Raising a lower bound a few operators at a time: 6 electrons in 5 orbitals of N-methylacetamide with its N–C3 bond stretched to 1.60 Å

N-methylacetamide (C₃H₇NO, SMILES CNC(C)=O, with its heavy atoms numbered from the left), with its N–C3 bond stretched from 1.35 to 1.60 Å. Its heavy atoms lie in the xy plane. Bond lengths in Å: C3–O 1.21. We keep 6 electrons in 5 localized RHF/6-31G orbitals, and freeze the other 34. Filled in the mean field: 1 = σ(N–C3), 2 = πz(C3–O), 3 = p(O). Empty: 4 = σ*(N–C3), 5 = πz*(C3–O).

Let a_p and b_p remove an up and a down electron from orbital p, and E_pq = a_p†a_q + b_p†b_q. Then H = Σ h_pq E_pq + ½ Σ (pq|rs) (E_pq E_rs − δ_qr E_ps) is defined by these rounded integrals, with h_pq = h_qp and (pq|rs) = (qp|rs) = (rs|pq). Any others are set to zero. That can drop small repulsion integrals, apart from their mean field, which we add to h. With that and the rounding, this H is only a model of the active space. Energies are in millihartree.
h11 = −2665, h22 = −2899, h33 = −2955, h44 = −2005, h55 = −2356, h13 = 123, h14 = 198, h25 = 243, h34 = 110
(11|11) = 687, (11|22) = 320, (11|33) = 289, (11|44) = 626, (11|55) = 420, (22|22) = 595, (22|33) = 588, (22|44) = 372, (22|55) = 502, (33|33) = 732, (33|44) = 347, (33|55) = 462, (44|44) = 633, (44|55) = 469, (55|55) = 539
(12|12) = 6, (13|13) = 6, (14|14) = 166, (15|15) = 19, (23|23) = 28, (24|24) = 9, (25|25) = 146, (34|34) = 37, (35|35) = 12, (45|45) = 28
(11|13) = 7, (11|14) = 47, (11|25) = 79, (11|34) = 61, (22|13) = −17, (22|14) = −72, (22|25) = −105, (22|34) = −54, (33|13) = −14, (33|14) = −54, (33|25) = −151, (33|34) = −97, (44|13) = −3, (44|25) = 75, (44|34) = 50, (55|13) = −19, (55|14) = −88, (55|25) = 19, (55|34) = −5
(12|15) = 10, (12|23) = −2, (12|24) = −7, (12|35) = −2, (12|45) = −12, (13|14) = 29, (13|25) = −6, (14|25) = −27, (14|34) = 7, (15|23) = −3, (15|24) = −11, (15|35) = −2, (15|45) = −18, (23|24) = −3, (23|35) = −16, (23|45) = 8, (24|35) = 6, (24|45) = 13, (25|34) = 57

E₀ is the lowest energy of this finite-basis H for 6 electrons with total spin 0. ⟨H⟩ is linear in the moments γ_pq = ⟨E_pq⟩ and Γ(pq|rs) = ⟨E_pq E_rs⟩ − δ_qr γ_ps, the spin-free one- and two-electron reduced density matrices (RDMs). As H is real, we can take the state to be real, with γ_pq = γ_qp and Γ(pq|rs) = Γ(rs|pq) = Γ(qp|sr). Minimizing ⟨H⟩ over all values of the moments that meet a chosen set of necessary conditions is a semidefinite program, and gives a lower bound (the variational 2-RDM method, or bootstrap).

Our operators are the excitations E_pq, the triplet excitations M_pq = √6 b_p†a_q, the singlet pairs S_pq = b_q a_p + b_p a_q, the triplet pairs T_pq = √6 a_q a_p, the hole pairs S† and T†, and c_p = √2 a_p and c†. The square roots only clear fractions. Averaging a state over all directions of its spin leaves γ and Γ unchanged, so we always do so, for trial states too. Then γ and Γ determine the averages of our operators' products. Normal ordering gives
⟨M_pq†M_rs⟩ = 3δ_pr γ_qs − Γ(qp|rs) − 2Γ(qs|rp)
⟨S_pq†S_rs⟩ = Γ(pr|qs) + Γ(ps|qr)
⟨T_pq†T_rs⟩ = Γ(pr|qs) − Γ(ps|qr)
For holes, add 2δ_pq w_rs + 2δ_rs w_pq − δ_ps w_rq − δ_rq w_ps to each Γ(pq|rs), where w = δ − γ.

The N-representability conditions that we impose are:
- Sum rules, two for the number of electrons and one for the total spin: Σ γ_pp = 6, Σ_r Γ(pq|rr) = 5γ_pq and Σ_r Γ(pr|rq) = −γ_pq.
- Box bounds: 0 ≤ γ_pp ≤ 2, 0 ≤ Γ(pp|qq) ≤ 4, and any other γ is within ±1 and Γ within ±2.
- ⟨A†A⟩ ≥ 0 for each single operator A above.
- The square O†O has ⟨O†O⟩ ≥ 0 for every real combination O of the operators in a chosen basis, so that their moment matrix ⟨A†B⟩ is positive semidefinite. It has a block for each type of operator, and the constant 1 counts as type E. Complete blocks give the P (S, T), Q (S†, T†) and G (E, M) conditions.

This H is small enough to diagonalize, so we do that first. To make a trial state, we take the main kets of the exact lowest state, and optimize and round their amplitudes. This trial state, which we don't normalize, gives an upper bound. In its kets, pq creates the singlet pair a_p†b_q† + a_q†b_p†, and pp creates a_p†b_p†.
ψ = 200|11 22 33⟩ − 31|11 33 55⟩ − 20|22 33 44⟩ + 7|11 25 33⟩ − 7|11 25 34⟩ − 4|11 22 44⟩ + 3|11 34 55⟩ − 3|12 33 45⟩ + 3|33 44 55⟩ + 2|13 22 44⟩ + |11 25 44⟩
Its energy is U ≈ −10365.102, and its correlation energy, counted from its first ket, is 49. The orbitals hold 1.98, 1.94, 1.99, 0.03 and 0.06 electrons. By the gap we mean U minus the lower bound, and by a gain or loss a rise or fall of the lower bound. We also solve with complete blocks beforehand, and use that bound and E₀ to judge our progress and decide when to stop.

We start with these operators in the basis:
Complete blocks: E, S
The bound is then −10378.78.

At each step we look for single operators or small groups that would rule out the current minimizer, and shortlist them, mainly by cheap estimates that use ψ. We try each candidate by solving again, and keep the one that raises the bound most per operator. Those that we show or work through are picked afterwards: the winner, and a sample that favours large gains and violations. Choices are made before rounding, and ties or very near ties are broken arbitrarily. Gains, losses and computed bounds follow from the rounded gaps, so a very small gain or loss shows as zero. Moments, matrix entries, weights and other diagnostics are each rounded from unrounded values, so they can disagree in the last digits, or show as zero when small. Numbers are computed in floating point unless they are called proved. Proved bounds are rounded outwards, and the windows between them come from the printed numbers, as do percentages. By the minimizer we mean the optimal moments, taken near their analytic centre if they aren't unique.

The dual solution is a certificate: it writes ⟨H⟩ as the bound plus nonnegative terms, such as weighted squares. A term's slack is its value in ψ, so the slacks add up to the gap and show where the bound, or ψ, falls short. In a tight certificate, an operator's square can therefore have a large weight only if the operator nearly annihilates ψ. A certificate's split into squares isn't unique, so squares that we quote in different places can come from different splits. If a square averages to −v at the minimizer, forcing it up to zero should raise the bound by about kv²/2, where k is its stiffness. A new operator often gains more than that, since it allows other squares too. One extra solve gives the stiffness of every square: 1/k = gᵀ(∇²Φ)⁻¹g, where g is the gradient of that average with respect to the independent moments, and Φ = −μ Σ log det is the interior-point solver's barrier, summed over the blocks and scalar inequalities, at the central path's point with μ = gap/200.

Step 1. The gap is 13.68. We try 22 candidates, and show 8.
(a) The minimizer has Γ(23|23) = −0.04 (0.00 in ψ; coefficient 28 in ⟨H⟩, counting every term with this moment) and Γ(12|32) = −0.027 (0.000 in ψ; coefficient −4 in ⟨H⟩). For A = M32, B = M23 and C = M21,
⟨A†A⟩ = 3γ22 − 2Γ(22|33) − Γ(23|32) = 0.00
⟨A†B⟩ = −3Γ(23|23) = 0.12, ⟨B†B⟩ = 3γ33 − 2Γ(22|33) − Γ(23|32) = 0.11
⟨A†C⟩ = −3Γ(12|32) = 0.08, ⟨B†C⟩ = 3γ13 − Γ(12|23) − 2Γ(13|22) = −0.02, ⟨C†C⟩ = 3γ11 − 2Γ(11|22) − Γ(12|21) = 0.09
So O = A − 0.6B − 0.5C has ⟨O†O⟩ = −0.17, against 0.11 in ψ.
Adding M21, M23 and M32 would give the enlarged matrix the lowest eigenvalue −0.10, whose eigenvector's square has stiffness 51, which suggests a gain of 0.26. They gain 0.30.
(b) The minimizer has Γ(22|22) = 1.898 (1.94 in ψ), γ22 = 1.944, γ55 = 0.07, Γ(25|25) = −0.32 and Γ(55|55) = 0.06. For O = S22† + 0.2 S55†,
⟨O†O⟩ = [4 − 4γ22 + 2Γ(22|22)] + 0.04[4 − 4γ55 + 2Γ(55|55)] + 0.8Γ(25|25) = 0.020 + 0.154 − 0.256 = −0.082, against 0.010 in ψ.
Adding S22† and S55† would give eigenvalue −0.083 and stiffness 460, so we expect 1.6. They gain 1.52.
Gains from other candidates: M23 and M32 → 0.25; M25 and M52 → 1.07; S13† and S22† → 0.11; S22†, S33† and S55† → 2.02; S33† and S34† → 0.22; T14†, T25† and T34† → 0.78.
We keep S22† and S55†. To see why S22† and S55† go together, note that S22†|11 33 55⟩ = S55†|11 22 33⟩. These kets have amplitudes −31 and 200 in ψ, so they cancel in S22† + 0.15 S55†. Its square averages to 0.0019 in ψ, against 0.095 for S22† alone. The new certificate has S55† in the square of S22† + 0.16 S55†, with weight 38, and its cross terms with S55† supply 25 of the coefficient 146 of Γ(25|25) in ⟨H⟩.

Step 2. The gap is 12.16. We try 22 candidates, and show 9.
Slack in each block or other part of the certificate, leaving out any that rounds to zero: single operators 1.0, E 7.4, S 3.7, S† 0.1.
Terms with most slack, taking at most one from each block: the square of E11 + 0.73 E44 + 0.44 E55 − 2.53 + … with weight 401 has 3.1; the square of S44 + 0.73 S55 + 0.39 S25 + 0.17 S11 + … with weight 60 has 1.6.
(a) The minimizer has Γ(23|23) = −0.019 (0.000 in ψ; coefficient 28 in ⟨H⟩), Γ(35|35) = −0.07 (0.00 in ψ; coefficient 12 in ⟨H⟩), Γ(33|33) = 1.971 (1.989 in ψ), γ22 = 1.937, γ33 = 1.985, γ55 = 0.07, Γ(22|22) = 1.926, Γ(25|25) = −0.31 and Γ(55|55) = 0.06. For O = S33† + 0.9 S22† + 0.2 S55†,
⟨O†O⟩ = [4 − 4γ33 + 2Γ(33|33)] + 0.81[4 − 4γ22 + 2Γ(22|22)] + 0.04[4 − 4γ55 + 2Γ(55|55)] + 3.6Γ(23|23) + 0.8Γ(35|35) + 0.72Γ(25|25) = 0.002 + 0.084 + 0.154 − 0.068 − 0.056 − 0.223 = −0.107, against 0.017 in ψ.
Adding S33† would give eigenvalue −0.063 and stiffness 250, so we expect 0.50. It gains 0.50.
(b) The minimizer has Γ(14|14) = −0.261 (−0.20 in ψ; coefficient 166 in ⟨H⟩), Γ(11|11) = 1.955 (1.978 in ψ), Γ(13|13) = −0.005 (0.004 in ψ; coefficient 6 in ⟨H⟩), γ11 = 1.969, γ44 = 0.04, Γ(34|34) = −0.063 and Γ(44|44) = 0.04. For O = S11† + 0.6 S33† + 0.2 S44†,
⟨O†O⟩ = [4 − 4γ11 + 2Γ(11|11)] + 0.36[4 − 4γ33 + 2Γ(33|33)] + 0.04[4 − 4γ44 + 2Γ(44|44)] + 2.4Γ(13|13) + 0.8Γ(14|14) + 0.48Γ(34|34) = 0.034 + 0.001 + 0.157 − 0.012 − 0.209 − 0.030 = −0.059, against 0.031 in ψ.
Adding S11†, S33† and S44† would give eigenvalue −0.10 and stiffness 93, so we expect 0.47. They gain 1.64, and separately they gain 0.02, 0.50 and 0.00.
Gains from other candidates: M14, M41 and M52 → 0.77; M23, M35 and M42 → 0.12; M31 and M44 → 0.14; M33 and M44 → 0.05; S34† → 0.03; T13† and T25† → 0.11; T14† and T25† → 0.27.
We keep S11†, S33† and S44†. Note that S11†|22 33 44⟩ = S44†|11 22 33⟩. These kets have amplitudes −20 and 200 in ψ, so they cancel in S11† + 0.1 S44†. Its square averages to 0.00009 in ψ, against 0.039 for S11† alone. The new certificate has S44† in the square of S11† + 0.2 S33† + 0.13 S44† + 0.04 S22† + …, with weight 69, and its cross terms with S44† supply 37 of the coefficient 166 of Γ(14|14) in ⟨H⟩.

Step 3. The gap is 10.52. We try 22 candidates, and show 9.
(a) The minimizer has Γ(22|33) = 3.858 (3.883 in ψ) and Γ(23|32) = −1.929 (−1.941 in ψ; coefficient 28 in ⟨H⟩). For A = T23† and B = T45†,
⟨A†A⟩ = 6 − 3γ22 − 3γ33 + Γ(22|33) − Γ(23|32) = 0
⟨A†B⟩ = Γ(24|35) − Γ(25|34) = 0.23, ⟨B†B⟩ = 6 − 3γ44 − 3γ55 + Γ(44|55) − Γ(45|54) = 5.76
So O = A − 0.04B has ⟨O†O⟩ = −0.0092, against 0.0018 in ψ.
Adding T23† and T45† would give eigenvalue −0.0090 and stiffness 7900, so we expect 0.32. They gain 0.28.
(b) The minimizer has Γ(23|53) = 0.014 (0.000 in ψ; coefficient −32 in ⟨H⟩) and Γ(33|33) = 1.976 (1.989 in ψ). For A = S33†, B = S25† and C = S11†,
⟨A†A⟩ = 4 − 4γ33 + 2Γ(33|33) = 0.005
⟨A†B⟩ = 2Γ(23|53) = 0.028, ⟨B†B⟩ = 2 − γ22 − γ55 + Γ(22|55) + Γ(25|52) = 0.034
⟨A†C⟩ = 2Γ(13|13) = 0.017, ⟨B†C⟩ = 2Γ(12|15) = −0.025, ⟨C†C⟩ = 4 − 4γ11 + 2Γ(11|11) = 0.07
So O = A − 0.7B − 0.4C has ⟨O†O⟩ = −0.034, against 0.0090 in ψ.
Adding S25† would give eigenvalue −0.031 and stiffness 660, so we expect 0.32. It gains 0.80.
(c) The minimizer has Γ(33|33) = 1.976 (1.989 in ψ) and γ13 = −0.007 (−0.001 in ψ; coefficient 246 in ⟨H⟩). For A = S33†, B = S13† and C = S22†,
⟨A†A⟩ = 4 − 4γ33 + 2Γ(33|33) = 0.005
⟨A†B⟩ = −2γ13 + 2Γ(13|33) = 0.018, ⟨B†B⟩ = 2 − γ11 − γ33 + Γ(11|33) + Γ(13|31) = 0.015
⟨A†C⟩ = 2Γ(23|23) = 0.014, ⟨B†C⟩ = 2Γ(12|32) = −0.016, ⟨C†C⟩ = 4 − 4γ22 + 2Γ(22|22) = 0.10
So O = A − 0.8B − 0.2C has ⟨O†O⟩ = −0.021, against 0.0045 in ψ.
Adding S13† would give eigenvalue −0.020 and stiffness 450, so we expect 0.09. It gains 0.12.
Gains from other candidates: M11 and M14 → 0.09; M25 and M52 → 0.42; M25, M52 and M55 → 0.94; S14† → 0.40; S34† → 0.09; T14† and T25† → 0.05.
We keep S25†, which puts a singlet pair into πz(C3–O) and πz*(C3–O). Since S25† puts an electron into the nearly full πz(C3–O), it nearly annihilates ψ, and its square averages to only 0.015 there. The new certificate has S25† in the square of S22† + 0.48 S33† − 0.47 S25† + 0.15 S55† + …, with weight 43, and its cross terms with S25† supply 93 of the coefficient 486 of γ25 in ⟨H⟩.

Step 4. The gap is 9.72. We try 22 candidates, and show 10.
(a) The minimizer has Γ(22|55) = 0.032 (0.008 in ψ) and Γ(15|24) = 0.11 (0.03 in ψ; coefficient −22 in ⟨H⟩). For A = M25, B = M52 and C = M41,
⟨A†A⟩ = 3γ55 − 2Γ(22|55) − Γ(25|52) = 0.117
⟨A†B⟩ = −3Γ(25|25) = 0.90, ⟨B†B⟩ = 3γ22 − 2Γ(22|55) − Γ(25|52) = 5.76
⟨A†C⟩ = −Γ(14|25) − 2Γ(15|24) = −0.28, ⟨B†C⟩ = −2Γ(12|54) − Γ(14|52) = −0.01, ⟨C†C⟩ = 3γ11 − 2Γ(11|44) − Γ(14|41) = 5.88
So O = A − 0.16B + 0.05C has ⟨O†O⟩ = −0.037, against 0.011 in ψ.
Adding M25, M41 and M52 would give eigenvalue −0.036 and stiffness 1300, so we expect 0.84. They gain 0.89.
(b) The minimizer has Γ(11|14) = −0.014 (0.001 in ψ; coefficient 94 in ⟨H⟩) and Γ(33|33) = 1.975 (1.989 in ψ). For A = S14†, B = S33† and C = S11†,
⟨A†A⟩ = 2 − γ11 − γ44 + Γ(11|44) + Γ(14|41) = 0.003
⟨A†B⟩ = 2Γ(13|43) = 0.007, ⟨B†B⟩ = 4 − 4γ33 + 2Γ(33|33) = 0.007
⟨A†C⟩ = −2γ14 + 2Γ(11|14) = −0.012, ⟨B†C⟩ = 2Γ(13|13) = 0.016, ⟨C†C⟩ = 4 − 4γ11 + 2Γ(11|11) = 0.06
So O = A − 0.9B + 0.4C has ⟨O†O⟩ = −0.015, against 0.0031 in ψ.
Adding S14† would give eigenvalue −0.010 and stiffness 2900, so we expect 0.15. It gains 0.48.
(c) The minimizer has Γ(33|33) = 1.975 (1.989 in ψ) and γ13 = −0.009 (−0.001 in ψ; coefficient 246 in ⟨H⟩). For A = S33† and B = S13†,
⟨A†A⟩ = 4 − 4γ33 + 2Γ(33|33) = 0.007
⟨A†B⟩ = −2γ13 + 2Γ(13|33) = 0.021, ⟨B†B⟩ = 2 − γ11 − γ33 + Γ(11|33) + Γ(13|31) = 0.016
So O = A − 0.8B has ⟨O†O⟩ = −0.016, against 0.0007 in ψ.
Adding S13† would give eigenvalue −0.023 and stiffness 780, so we expect 0.21. It gains 0.30.
Gains from other candidates: M14, M25 and M52 → 0.62; M22 and M31 → 0.03; S34† → 0.21; T14† and T25† → 0.04; T15†, T24† and T35† → 0.44; T23† and T45† → 0.43; T25† and T34† → 0.12.
We keep S14†, which puts a singlet pair into σ(N–C3) and σ*(N–C3). Since S14† puts an electron into the nearly full σ(N–C3), it nearly annihilates ψ, and its square averages to only 0.0004 there. The new certificate has S14† in the square of S14† + 0.86 S11† + 0.1 S44† − 0.04 S25† + …, with weight 70, and its cross terms with S14† supply −6.2 of the coefficient −24 of Γ(12|45) in ⟨H⟩.

Step 5. The gap is 9.24. We try 22 candidates, and show 10.
(a) The minimizer has Γ(22|55) = 0.032 (0.008 in ψ) and Γ(15|24) = 0.12 (0.03 in ψ; coefficient −22 in ⟨H⟩). For A = M25, B = M52 and C = M41,
⟨A†A⟩ = 3γ55 − 2Γ(22|55) − Γ(25|52) = 0.121
⟨A†B⟩ = −3Γ(25|25) = 0.90, ⟨B†B⟩ = 3γ22 − 2Γ(22|55) − Γ(25|52) = 5.76
⟨A†C⟩ = −Γ(14|25) − 2Γ(15|24) = −0.29, ⟨B†C⟩ = −2Γ(12|54) − Γ(14|52) = −0.01, ⟨C†C⟩ = 3γ11 − 2Γ(11|44) − Γ(14|41) = 5.89
So O = A − 0.16B + 0.05C has ⟨O†O⟩ = −0.034, against 0.011 in ψ.
Adding M25, M41 and M52 would give eigenvalue −0.033 and stiffness 1300, so we expect 0.71. They gain 0.73.
(b) The minimizer has Γ(22|33) = 3.862 (3.883 in ψ) and Γ(25|34) = −0.18 (−0.13 in ψ; coefficient 114 in ⟨H⟩). For A = S23† and B = S45†,
⟨A†A⟩ = 2 − γ22 − γ33 + Γ(22|33) + Γ(23|32) = 0
⟨A†B⟩ = Γ(24|35) + Γ(25|34) = −0.150, ⟨B†B⟩ = 2 − γ44 − γ55 + Γ(44|55) + Γ(45|54) = 1.93
So O = A + 0.1B has ⟨O†O⟩ = −0.011, against 0.0088 in ψ.
Adding S23† and S45† would give eigenvalue −0.012 and stiffness 9000, so we expect 0.65. They gain 0.81, though neither helps alone.
(c) The minimizer has Γ(33|33) = 1.977 (1.989 in ψ) and γ13 = −0.007 (−0.001 in ψ; coefficient 246 in ⟨H⟩). For A = S33†, B = S13† and C = S22†,
⟨A†A⟩ = 4 − 4γ33 + 2Γ(33|33) = 0.008
⟨A†B⟩ = −2γ13 + 2Γ(13|33) = 0.019, ⟨B†B⟩ = 2 − γ11 − γ33 + Γ(11|33) + Γ(13|31) = 0.015
⟨A†C⟩ = 2Γ(23|23) = 0.019, ⟨B†C⟩ = 2Γ(12|32) = −0.006, ⟨C†C⟩ = 4 − 4γ22 + 2Γ(22|22) = 0.10
So O = A − 0.8B − 0.2C has ⟨O†O⟩ = −0.018, against 0.0045 in ψ.
Adding S13† would give eigenvalue −0.015 and stiffness 840, so we expect 0.09. It gains 0.14.
Gains from other candidates: M12, M32 and M45 → 0.07; M22 and M55 → 0.36; M33 and M44 → 0.23; S34† → 0.10; T15†, T24† and T35† → 0.49; T23† and T45† → 0.44; T25† and T34† → 0.12.
We keep S23† and S45†. Note that S23†|11 25 34⟩ = S45†|11 22 33⟩. These kets have amplitudes −7 and 200 in ψ, so they cancel in S23† + 0.035 S45†. Its square averages to 0.00056 in ψ, against 0.0028 for S23† alone. The new certificate has S45† in the square of S23† + 0.05 S45†, with weight 112, and its cross terms with S45† supply all of the coefficient 12 of Γ(24|35) in ⟨H⟩.

Step 6. The gap is 8.43. We try 22 candidates, and show 11.
(a) The minimizer has Γ(11|55) = 0.078 (0.109 in ψ) and γ55 = 0.064 (0.055 in ψ). For A = S35†, B = S15† and C = S24†,
⟨A†A⟩ = 2 − γ33 − γ55 + Γ(33|55) + Γ(35|53) = 0
⟨A†B⟩ = −γ13 + Γ(13|55) + Γ(15|53) = 0.014, ⟨B†B⟩ = 2 − γ11 − γ55 + Γ(11|55) + Γ(15|51) = 0.006
⟨A†C⟩ = Γ(23|45) + Γ(25|43) = 0.018, ⟨B†C⟩ = Γ(12|54) + Γ(14|52) = −0.002, ⟨C†C⟩ = 2 − γ22 − γ44 + Γ(22|44) + Γ(24|42) = 0.03
So O = A − 0.7B − 0.4C has ⟨O†O⟩ = −0.027, against 0.011 in ψ.
Adding S15†, S24† and S35† would give eigenvalue −0.018 and stiffness 1600, so we expect 0.26. They gain 1.10, and separately they gain 0.13, 0.29 and 0.23.
(b) The minimizer has Γ(33|33) = 1.977 (1.989 in ψ) and γ13 = −0.006 (−0.001 in ψ; coefficient 246 in ⟨H⟩). For A = S33† and B = S13†,
⟨A†A⟩ = 4 − 4γ33 + 2Γ(33|33) = 0.006
⟨A†B⟩ = −2γ13 + 2Γ(13|33) = 0.016, ⟨B†B⟩ = 2 − γ11 − γ33 + Γ(11|33) + Γ(13|31) = 0.011
So O = A − 0.8B has ⟨O†O⟩ = −0.013, against 0.0007 in ψ.
Adding S13† would give eigenvalue −0.014 and stiffness 720, so we expect 0.07. It gains 0.13.
(c) The minimizer has Γ(22|34) = 0.06 (−0.01 in ψ; coefficient −108 in ⟨H⟩). For A = S23† and B = S24†,
⟨A†A⟩ = 2 − γ22 − γ33 + Γ(22|33) + Γ(23|32) = 0.0055
⟨A†B⟩ = −γ34 + Γ(22|34) + Γ(23|42) = 0.0184, ⟨B†B⟩ = 2 − γ22 − γ44 + Γ(22|44) + Γ(24|42) = 0.029
So O = A − 0.6B has ⟨O†O⟩ = −0.0061, against 0.013 in ψ.
Adding S24† would give eigenvalue −0.0070 and stiffness 4500, so we expect 0.11. It gains 0.29.
Gains from other candidates: M14, M25 and M52 → 0.40; M25, M41 and M52 → 0.53; S15† → 0.13; S34† → 0.10; S35† → 0.23; T14† and T25† → 0.04; T14† and T34† → 0.17; T23† and T45† → 0.49.
We keep S15†, S24† and S35†. The new certificate has S24† in the square of S35† + 0.76 S23† − 0.52 S24† − 0.34 S15† + …, with weight 38, and its cross terms with S24† supply −30 of the coefficient −108 of Γ(22|34) in ⟨H⟩.

Step 7. The gap is 7.33. We try 22 candidates, and show 7.
Terms with most slack: the square of E54 − 0.37 E24 + 0.27 E23 − 0.27 E12 + … with weight 68 has 1.5; the square of S45 + 0.59 S24 − 0.1 S12 − 0.05 S15 + … with weight 36 has 0.6.
(a) The minimizer has Γ(15|24) = 0.14 (0.03 in ψ; coefficient −22 in ⟨H⟩) and Γ(12|21) = −1.933 (−1.924 in ψ; coefficient 6 in ⟨H⟩). For A = S12†, B = S23† and C = S45†,
⟨A†A⟩ = 2 − γ11 − γ22 + Γ(11|22) + Γ(12|21) = 0.017
⟨A†B⟩ = −γ13 + Γ(12|23) + Γ(13|22) = 0.002, ⟨B†B⟩ = 2 − γ22 − γ33 + Γ(22|33) + Γ(23|32) = 0.006
⟨A†C⟩ = Γ(14|25) + Γ(15|24) = 0.20, ⟨B†C⟩ = Γ(24|35) + Γ(25|34) = −0.10, ⟨C†C⟩ = 2 − γ44 − γ55 + Γ(44|55) + Γ(45|54) = 1.93
So O = A − 0.9B − 0.1C has ⟨O†O⟩ = −0.020, against 0.0037 in ψ.
Adding S12† would give eigenvalue −0.015 and stiffness 790, so we expect 0.09. It gains 0.17.
(b) The minimizer has Γ(15|24) = 0.14 (0.03 in ψ; coefficient −22 in ⟨H⟩). For A = M14, B = M25, C = M41 and D = M52,
⟨A†A⟩ = 3γ44 − 2Γ(11|44) − Γ(14|41) = 0.08
⟨A†B⟩ = −2Γ(12|54) − Γ(14|52) = −0.003, ⟨B†B⟩ = 3γ55 − 2Γ(22|55) − Γ(25|52) = 0.14
⟨A†C⟩ = −3Γ(14|14) = 0.69, ⟨B†C⟩ = −Γ(14|25) − 2Γ(15|24) = −0.34, ⟨C†C⟩ = 3γ11 − 2Γ(11|44) − Γ(14|41) = 5.90
⟨A†D⟩ = −Γ(14|25) − 2Γ(15|24) = −0.34, ⟨B†D⟩ = −3Γ(25|25) = 0.90, ⟨C†D⟩ = −2Γ(12|54) − Γ(14|52) = 0.00, ⟨D†D⟩ = 3γ22 − 2Γ(22|55) − Γ(25|52) = 5.78
So O = A − B − 0.2C + 0.2D has ⟨O†O⟩ = −0.21, against 0.054 in ψ.
Adding M14, M25, M41 and M52 would give eigenvalue −0.10 and stiffness 280, so we expect 1.4. They gain 1.43.
Gains from other candidates: S13† → 0.07; T12†, T15†, T23† and T45† → 0.72; T14† and T25† → 0.08; T23† and T45† → 0.45; T25† and T34† → 0.10.
We keep M14, M25, M41 and M52. Note that M14|22 33 44⟩ = −M41|11 22 33⟩. These kets have amplitudes −20 and 200 in ψ, so they cancel in M14 − 0.1 M41. Its square averages to 0.0022 in ψ, against 0.061 for M14 alone. The new certificate has M41 in the square of M14 − 0.4 M25 − 0.12 M41 + 0.09 M52, with weight 31, and its cross terms with M41 supply −6.1 of the coefficient −22 of Γ(15|24) in ⟨H⟩.

Step 8. The gap is 5.90. We try 22 candidates, and show 7.
Slack by part: single operators 0.8, E 3.8, M 0.1, S 0.4, S† 0.8.
(a) The minimizer has Γ(33|33) = 1.976 (1.989 in ψ) and γ13 = −0.0047 (−0.0013 in ψ; coefficient 246 in ⟨H⟩). For A = S13† and B = S33†,
⟨A†A⟩ = 2 − γ11 − γ33 + Γ(11|33) + Γ(13|31) = 0.003
⟨A†B⟩ = −2γ13 + 2Γ(13|33) = 0.0095, ⟨B†B⟩ = 4 − 4γ33 + 2Γ(33|33) = 0.003
So O = A − B has ⟨O†O⟩ = −0.013, against 0.0006 in ψ.
Adding S13† would give eigenvalue −0.011 and stiffness 990, so we expect 0.06. It gains 0.14.
(b) The minimizer has Γ(22|33) = 3.862 (3.883 in ψ) and Γ(23|32) = −1.925 (−1.941 in ψ; coefficient 28 in ⟨H⟩). For A = T23† and B = T45†,
⟨A†A⟩ = 6 − 3γ22 − 3γ33 + Γ(22|33) − Γ(23|32) = 0
⟨A†B⟩ = Γ(24|35) − Γ(25|34) = 0.24, ⟨B†B⟩ = 6 − 3γ44 − 3γ55 + Γ(44|55) − Γ(45|54) = 5.76
So O = A − 0.04B has ⟨O†O⟩ = −0.010, against 0.0018 in ψ.
Adding T23† and T45† would give eigenvalue −0.010 and stiffness 15000, so we expect 0.75. They gain 0.48.
Gains from other candidates: M11 → 0.07; M22, M31 and M44 → 0.17; M31 → 0.02; M55 → 0.14; T23†, T24† and T45† → 0.60.
We keep T23† and T45†. Note that T23†|11 25 34⟩ = −T45†|11 22 33⟩. These kets have amplitudes −7 and 200 in ψ, so they cancel in T23† − 0.035 T45†. Its square averages to 0.0017 in ψ, against 0.0085 for T23† alone. The new certificate has T45† in the square of T23† − 0.04 T45†, with weight 59.

Step 9. The gap is 5.42. We try 20 candidates, and show 10.
(a) The minimizer has Γ(33|34) = 0.021 (−0.009 in ψ; coefficient −194 in ⟨H⟩) and Γ(33|33) = 1.977 (1.989 in ψ). For A = S14†, B = S33†, C = S34† and D = S11†,
⟨A†A⟩ = 2 − γ11 − γ44 + Γ(11|44) + Γ(14|41) = 0.0010
⟨A†B⟩ = 2Γ(13|43) = 0.0001, ⟨B†B⟩ = 4 − 4γ33 + 2Γ(33|33) = 0.0032
⟨A†C⟩ = −γ13 + Γ(13|44) + Γ(14|43) = −0.0053, ⟨B†C⟩ = −2γ34 + 2Γ(33|34) = 0.0050, ⟨C†C⟩ = 2 − γ33 − γ44 + Γ(33|44) + Γ(34|43) = 0.016
⟨A†D⟩ = −2γ14 + 2Γ(11|14) = −0.0021, ⟨B†D⟩ = 2Γ(13|13) = 0.0114, ⟨C†D⟩ = 2Γ(13|14) = 0.004, ⟨D†D⟩ = 4 − 4γ11 + 2Γ(11|11) = 0.051
So O = A − 0.9B + 0.5C + 0.2D has ⟨O†O⟩ = −0.0045, against 0.00032 in ψ.
Adding S34† would give eigenvalue −0.0032 and stiffness 6200, so we expect 0.03. It gains 0.09.
(b) The minimizer has γ55 = 0.065 (0.055 in ψ). For A = T35†, B = T24† and C = T15†,
⟨A†A⟩ = 6 − 3γ33 − 3γ55 + Γ(33|55) − Γ(35|53) = 0.007
⟨A†B⟩ = Γ(23|45) − Γ(25|43) = −0.051, ⟨B†B⟩ = 6 − 3γ22 − 3γ44 + Γ(22|44) − Γ(24|42) = 0.15
⟨A†C⟩ = −3γ13 + Γ(13|55) − Γ(15|53) = 0.001, ⟨B†C⟩ = Γ(12|54) − Γ(14|52) = 0.035, ⟨C†C⟩ = 6 − 3γ11 − 3γ55 + Γ(11|55) − Γ(15|51) = 0.04
So O = A + 0.4B − 0.3C has ⟨O†O⟩ = −0.015, against 0.0052 in ψ.
Adding T15†, T24† and T35† would give eigenvalue −0.014 and stiffness 4300, so we expect 0.42. They gain 0.84, and separately they gain 0.04, 0.12 and 0.08.
Gains from other candidates: M11 → 0.07; M34 → 0.04; M55 → 0.14; S12† → 0.06; S13† → 0.17; T14† and T25† → 0.14; T24† → 0.12; T24† and T35† → 0.47.
We keep T15†, T24† and T35†.

Step 10. The gap is 4.58. We try 22 candidates, and show 9.
Terms with most slack: the square of E11 + 0.89 E44 + 0.82 E25 − 2.92 + … with weight 182 has 0.6; the square of S11† + 0.8 S33† + 0.32 S14† + 0.27 S22† + … with weight 47 has 0.40; the square of S45 + 0.38 S24 − 0.16 S15 − 0.05 S12 + … with weight 37 has 0.22.
add | lowest eigenvector of the enlarged matrix | eigenvalue −v | eigenvector's square in ψ | k | kv²/2 | gain
M13 | M14 − 0.2 M25 − 0.1 M13 − 0.1 M41 + … | −0.0011 | 0.0041 | 29000 | 0.02 | 0.04
M22 | 0.9 M14 + 0.2 M22 + 0.2 M25 − 0.09 M41 + … | −0.00062 | 0.0024 | 4900 | <0.01 | 0.00
M34 | 0.6 M34 + 0.6 M25 + 0.5 M14 − 0.09 M52 + … | −0.017 | 0.0030 | 920 | 0.13 | 0.22
M34, M43, M55 | 0.6 M34 + 0.6 M25 + 0.4 M14 − 0.2 M55 + … | −0.027 | 0.0020 | 1000 | 0.36 | 0.76
M43 | M14 + 0.1 M25 − 0.1 M41 − 0.02 M43 + … | −0.0020 | 0.0026 | 24000 | 0.05 | 0.10
S13† | 0.7 S13† + 0.5 S11† + 0.4 S22† − 0.3 S25† + … | −0.020 | 0.0017 | 370 | 0.07 | 0.31
S34† | 0.6 S33† − 0.6 S34† − 0.4 S25† + 0.3 S14† + … | −0.011 | 0.0040 | 6200 | 0.38 | 0.47
T14†, T25† | 0.7 T14† − 0.7 T25† | −0.012 | 0.0013 | 2100 | 0.15 | 0.14
T14†, T25†, T34† | 0.6 T14† − 0.6 T25† − 0.5 T34† | −0.017 | 0.0010 | 4000 | 0.58 | 0.44
We keep S34†, which puts a singlet pair into p(O) and σ*(N–C3).

Step 11. The gap is 4.11. We try 18 candidates, and show 10.
add | eigenvector | −v | in ψ | k | kv²/2 | gain
M13 | M14 − 0.2 M25 − 0.1 M13 − 0.1 M41 + … | −0.00069 | 0.0035 | 28000 | 0.01 | 0.02
M22, M34, M43 | 0.7 M25 + 0.6 M34 + 0.3 M22 + 0.2 M14 + … | −0.021 | 0.0023 | 2800 | 0.62 | 0.65
M34 | 0.8 M25 + 0.6 M34 − 0.1 M52 + 0.05 M14 + … | −0.013 | 0.0034 | 2700 | 0.23 | 0.21
M34, M43, M55 | 0.7 M25 + 0.6 M34 − 0.2 M55 + 0.2 M14 + … | −0.021 | 0.0023 | 2700 | 0.60 | 0.78
M43 | M14 + 0.1 M25 − 0.1 M41 − 0.021 M43 + … | −0.0022 | 0.0025 | 30000 | 0.07 | 0.13
M55 | 0.9 M14 − 0.5 M25 + 0.2 M55 − 0.1 M41 + … | −0.00072 | 0.0030 | 8200 | <0.01 | 0.01
S12† | 0.7 S12† − 0.7 S23† + 0.2 S24† − 0.08 S15† + … | −0.010 | 0.0035 | 1300 | 0.07 | 0.08
S13† | 0.7 S13† − 0.6 S22† + 0.3 S11† + 0.2 S14† + … | −0.016 | 0.0008 | 180 | 0.02 | 0.16
T12† | 0.9 T23† + 0.4 T12† + 0.09 T15† − 0.08 T24† + … | −0.0044 | 0.00069 | 6900 | 0.07 | 0.17
T14†, T25† | 0.7 T14† − 0.7 T25† | −0.013 | 0.0013 | 1700 | 0.14 | 0.11
We keep M34, M43 and M55. The new certificate has M43 in the square of M14 + 0.37 M25 + 0.34 M34 − 0.03 M43 + …, with weight 66, and its cross terms with M43 supply 11 of the coefficient 14 of Γ(14|34) in ⟨H⟩.

Step 12. The gap is 3.33. We try 17 candidates, and show 7.
add | eigenvector | −v | in ψ | k | kv²/2 | gain
M13 | 0.9 M14 − 0.3 M25 + 0.2 M55 − 0.08 M13 + … | −0.00043 | 0.0026 | 62000 | 0.01 | 0.02
M15, M24, M35 | 0.8 M35 − 0.5 M15 − 0.4 M24 | −0.0026 | 0.010 | 920 | <0.01 | 0.01
M22 | 0.6 M14 + 0.5 M34 + 0.5 M22 + 0.3 M25 + … | −0.0036 | 0.0018 | 6000 | 0.04 | 0.12
M44 | 0.7 M14 + 0.4 M34 + 0.4 M25 − 0.3 M44 + … | −0.0015 | 0.0015 | 9800 | 0.01 | 0.05
S13† | 0.7 S13† − 0.5 S22† − 0.3 S33† + 0.2 S14† + … | −0.013 | 0.0010 | 270 | 0.02 | 0.14
T12† | 0.9 T23† + 0.5 T12† − 0.09 T24† + 0.05 T15† + … | −0.0073 | 0.00044 | 5200 | 0.14 | 0.32
T14†, T25† | 0.7 T14† − 0.7 T25† | −0.013 | 0.0013 | 1800 | 0.15 | 0.15
We keep T12†, which puts a triplet pair into σ(N–C3) and πz(C3–O). The new certificate has T12† in the square of T23† − 0.37 T35† − 0.21 T24† + 0.14 T12† + …, with weight 173, and its cross terms with T12† supply 141 of the coefficient 246 of γ13 in ⟨H⟩.

Step 13. The gap is 3.01. We try 18 candidates, and show 8.
Slack by part: single operators 0.33, E 1.29, M 0.25, S 0.17, S† 0.63, T† 0.34.
Terms with most slack: the square of S11† + 0.68 S33† + 0.18 S14† + 0.12 S44† + … with weight 58 has 0.44; the square of E14 − 0.47 E25 + 0.14 E13 + 0.16 + … with weight 245 has 0.35.
add | eigenvector | −v | in ψ | k | kv²/2 | gain
M11 | 0.8 M11 − 0.5 M34 − 0.3 M25 − 0.1 M14 + … | −0.0020 | 0.0027 | 3700 | 0.01 | 0.01
M11, M31, M33 | 0.8 M11 − 0.5 M31 − 0.3 M33 − 0.3 M34 + … | −0.0094 | 0.0092 | 1100 | 0.05 | 0.12
M22 | 0.6 M14 + 0.5 M34 + 0.5 M22 + 0.4 M25 + … | −0.0045 | 0.0013 | 4200 | 0.04 | 0.08
M33 | 0.7 M25 − 0.5 M14 + 0.4 M34 + 0.2 M33 + … | −0.00048 | 0.0020 | 67000 | 0.01 | 0.02
M44 | 0.6 M34 + 0.5 M25 + 0.5 M14 − 0.4 M44 + … | −0.0033 | 0.0018 | 3200 | 0.02 | 0.06
S13† | 0.7 S13† − 0.5 S22† − 0.3 S33† + 0.3 S11† + … | −0.018 | 0.0011 | 330 | 0.05 | 0.15
T14†, T25† | 0.7 T14† − 0.7 T25† | −0.011 | 0.0013 | 2200 | 0.13 | 0.13
T25†, T34† | 0.7 T25† − 0.7 T34† | −0.0024 | 0.00065 | 1300 | <0.01 | 0.00
We keep S13†, which puts a singlet pair into σ(N–C3) and p(O).

Step 14. The gap is 2.861. We try 14 candidates, and show 6.
add | eigenvector | −v | in ψ | k | kv²/2 | gain
M24, M32, M35 | 0.7 M35 + 0.5 M32 − 0.4 M24 | −0.0044 | 0.0066 | 1600 | 0.015 | 0.024
M32, M35, M42 | 0.9 M35 + 0.4 M32 − 0.03 M42 | −0.0022 | 0.00022 | 5700 | 0.014 | 0.023
M44 | 0.6 M34 + 0.5 M14 − 0.5 M44 + 0.4 M25 + … | −0.0053 | 0.0028 | 5100 | 0.072 | 0.185
S12† | 0.8 S23† − 0.4 S12† − 0.3 S35† − 0.1 S15† + … | −0.00061 | 0.0013 | 10000 | 0.002 | 0.006
T13†, T14† | 0.9 T14† − 0.4 T13† | −0.0018 | 0.0011 | 21000 | 0.034 | 0.068
T14†, T25† | 0.7 T14† − 0.7 T25† | −0.011 | 0.0013 | 2600 | 0.16 | 0.134
We keep M44, which flips the spin in σ*(N–C3).

With 28 operators added, the bound is −10367.778 and the gap is 2.676. We stop here, because little is left to gain in this way.

To judge what completing one block would gain, we can add up kv²/2 over the negative eigenvectors that it would have at the last minimizer:
block | lowest eigenvalue | Σ kv²/2 | gain
M | −0.010 | 0.12 | 0.240
S† | −0.0032 | 0.028 | 0.038
T | 0.0047 | 0 | 0.000
T† | −0.012 | 0.37 | 0.471
Completing every block, which gives all of P, Q and G, would leave a gap of 2.129. Adding the T1 and T2 conditions as well, ⟨O†O + OO†⟩ ≥ 0 for every cubic O, would leave 0.709.

Call an orbital full if it holds over 1.5 electrons in ψ, empty if under 0.5, and otherwise half-full. This is what the bound loses when a whole class of operators is taken out of the basis, leaving aside the constant and any linear operators:
block | takes electrons from | puts them into | operators | loss
E | full | full | 9 | 15.89
E | empty | full | 6 | 39.0
E | full | empty | 6 | 31.7
E | empty | empty | 4 | 1.42
M | empty | full | 3 | 2.57
M | full | empty | 3 | 2.57
M | empty | empty | 2 | 0.49
S | full, full | – | 6 | 0.83
S | empty, full | – | 6 | 0.118
S | empty, empty | – | 3 | 0.90
S† | – | full, full | 5 | 4.84
S† | – | empty, full | 6 | 2.03
S† | – | empty, empty | 3 | 3.59
T† | – | full, full | 2 | 2.28
T† | – | empty, full | 3 | 1.58
T† | – | empty, empty | 1 | 1.79

The sum-of-squares certificate for the conditions that we chose, rounded to rational numbers and verified in exact arithmetic, proves E₀ ≥ −10367.779. These are some of its main squares:
weight | operator | slack
223 | E25 + 0.6 E11 + 0.57 E44 − 1.41 + … | 0.31
159 | E14 + 0.12 E44 + 0.11 E11 + 0.11 E13 + … | 0.09
120 | M14 − 0.15 M44 + 0.14 M34 − 0.11 M41 + … | 0.19
75 | S11† + 0.16 S34† + 0.11 S44† + 0.08 S25† + … | 0.32
39 | S22† − 0.59 S25† − 0.15 S34† + 0.13 S55† + … | 0.04
34 | M25 + 0.76 M34 − 0.41 M55 − 0.21 M44 + … | 0.04

With the trial state, we have proved −10367.779 ≤ E₀ ≤ −10365.101, a window of 2.678, or 5.5% of ψ's correlation energy. Our earlier diagonalization gave E₀ ≈ −10365.802, so the lower bound is off by 1.977 and the upper by 0.701.